A quadrilateral in the magnetic field B = 1.5

The vertices are (0, 0), (6, 2), (5, 5) and (2, 5). Bound the lowest eigenvalue λ₁ of the continuum (−i∇ − A)², with curl A = B and hard walls.

Bounds, including that on |A|, are rounded outwards (lower ones down, upper ones up). Percentages come from the printed bounds.

The flux is 1.5×17.5/2π = 4.18 quanta. Take A = B(0.1x − 0.6y + 1.3, 0.4x − 0.1y − 0.8).

corner | A/B | squared
(0, 0) | (1.3, −0.8) | 2.33
(6, 2) | (0.7, 1.4) | 2.45
(5, 5) | (−1.2, 0.7) | 1.93
(2, 5) | (−1.5, −0.5) | 2.5

So |A| ≤ 1.59B, and by the triangle inequality no √λₙ moves faster than 1.59 per unit of B. If the bound so carried for level n exceeds Ritz value n − 1, Lehmann–Goerisch restores tight lower bounds below n. Each step thus spends at least one level. At B = 0, where Lehmann–Goerisch starts the chain from Liu's bound on a higher level, 1.2272 ≤ λ₁ ≤ 1.2273. Each row carries one bound to the next field, checks it against the Ritz value below it, and encloses λ₁ there.

at the old B | new B | carried bound | Ritz | λ₁
λ₃₂ ≥ 27.71 | 0.01 | (√27.71 − 0.0159)² ≥ 27.54 | λ₃₁ ≤ 27.20 | 1.227 to 1.228
λ₂₇ ≥ 23.88 | 0.02 | (√23.88 − 0.0159)² ≥ 23.72 | λ₂₆ ≤ 23.15 | 1.227 to 1.228
λ₂₄ ≥ 21.60 | 0.03 | (√21.60 − 0.0159)² ≥ 21.45 | λ₂₃ ≤ 20.54 | 1.227 to 1.228
λ₂₃ ≥ 20.30 | 0.04 | (√20.30 − 0.0159)² ≥ 20.15 | λ₂₂ ≤ 19.36 | 1.227 to 1.228
λ₂₂ ≥ 19.14 | 0.05 | (√19.14 − 0.0159)² ≥ 19.00 | λ₂₁ ≤ 18.77 | 1.227 to 1.228
λ₁₉ ≥ 17.52 | 0.09 | (√17.52 − 0.0636)² ≥ 16.99 | λ₁₈ ≤ 16.63 | 1.229 to 1.230
λ₁₈ ≥ 16.49 | 0.15 | (√16.49 − 0.0954)² ≥ 15.72 | λ₁₇ ≤ 15.49 | 1.233 to 1.234
λ₁₆ ≥ 15.01 | 0.22 | (√15.01 − 0.1113)² ≥ 14.15 | λ₁₅ ≤ 13.94 | 1.239 to 1.240
λ₁₅ ≥ 13.84 | 0.26 | (√13.84 − 0.0636)² ≥ 13.37 | λ₁₄ ≤ 13.13 | 1.244 to 1.245
λ₁₄ ≥ 13.05 | 0.31 | (√13.05 − 0.0795)² ≥ 12.48 | λ₁₃ ≤ 12.31 | 1.251 to 1.252
λ₁₃ ≥ 12.26 | 0.35 | (√12.26 − 0.0636)² ≥ 11.81 | λ₁₂ ≤ 11.65 | 1.258 to 1.259
λ₁₂ ≥ 11.59 | 0.42 | (√11.59 − 0.1113)² ≥ 10.84 | λ₁₁ ≤ 10.76 | 1.272 to 1.273
λ₁₁ ≥ 10.69 | 0.52 | (√10.69 − 0.159)² ≥ 9.675 | λ₁₀ ≤ 9.558 | 1.296 to 1.297
λ₁₀ ≥ 9.531 | 0.54 | (√9.531 − 0.0318)² ≥ 9.335 | λ₉ ≤ 9.239 | 1.301 to 1.302
λ₉ ≥ 9.209 | 0.67 | (√9.209 − 0.2067)² ≥ 7.997 | λ₈ ≤ 7.920 | 1.340 to 1.341
λ₈ ≥ 7.902 | 0.76 | (√7.902 − 0.1431)² ≥ 7.117 | λ₇ ≤ 7.023 | 1.372 to 1.373
λ₇ ≥ 7.010 | 0.79 | (√7.010 − 0.0477)² ≥ 6.759 | λ₆ ≤ 6.697 | 1.384 to 1.385
λ₆ ≥ 6.688 | 1 | (√6.688 − 0.3339)² ≥ 5.072 | λ₅ ≤ 5.048 | 1.476 to 1.477
λ₅ ≥ 5.034 | 1.04 | (√5.034 − 0.0636)² ≥ 4.752 | λ₄ ≤ 4.714 | 1.495 to 1.496
λ₄ ≥ 4.708 | 1.23 | (√4.708 − 0.3021)² ≥ 3.488 | λ₃ ≤ 3.462 | 1.597 to 1.598
λ₃ ≥ 3.457 | 1.42 | (√3.457 − 0.3021)² ≥ 2.424 | λ₂ ≤ 2.388 | 1.713 to 1.714
λ₂ ≥ 2.386 | 1.5 | (√2.386 − 0.1272)² ≥ 2.009 | λ₁ ≤ 1.767 | 1.76621 to 1.76626

After 22 steps with 481 quintic functions (5.9 s), 1.76621 ≤ λ₁ ≤ 1.76626, a width of 0.0093% of the magnetic shift, which is about 1.76626 − 1.2272 = 0.53906. The Landau bound λ₁ ≥ B reaches 85% of λ₁, and the diamagnetic bound, which is the field-free 1.2272, reaches 69%. Uncertified, the field-free state has the position covariance C ≈ [0.624, 0.113; 0.113, 0.502], so its shift B² det C/tr C ≈ 0.600 in the best linear gauge is 1.11 times the true one.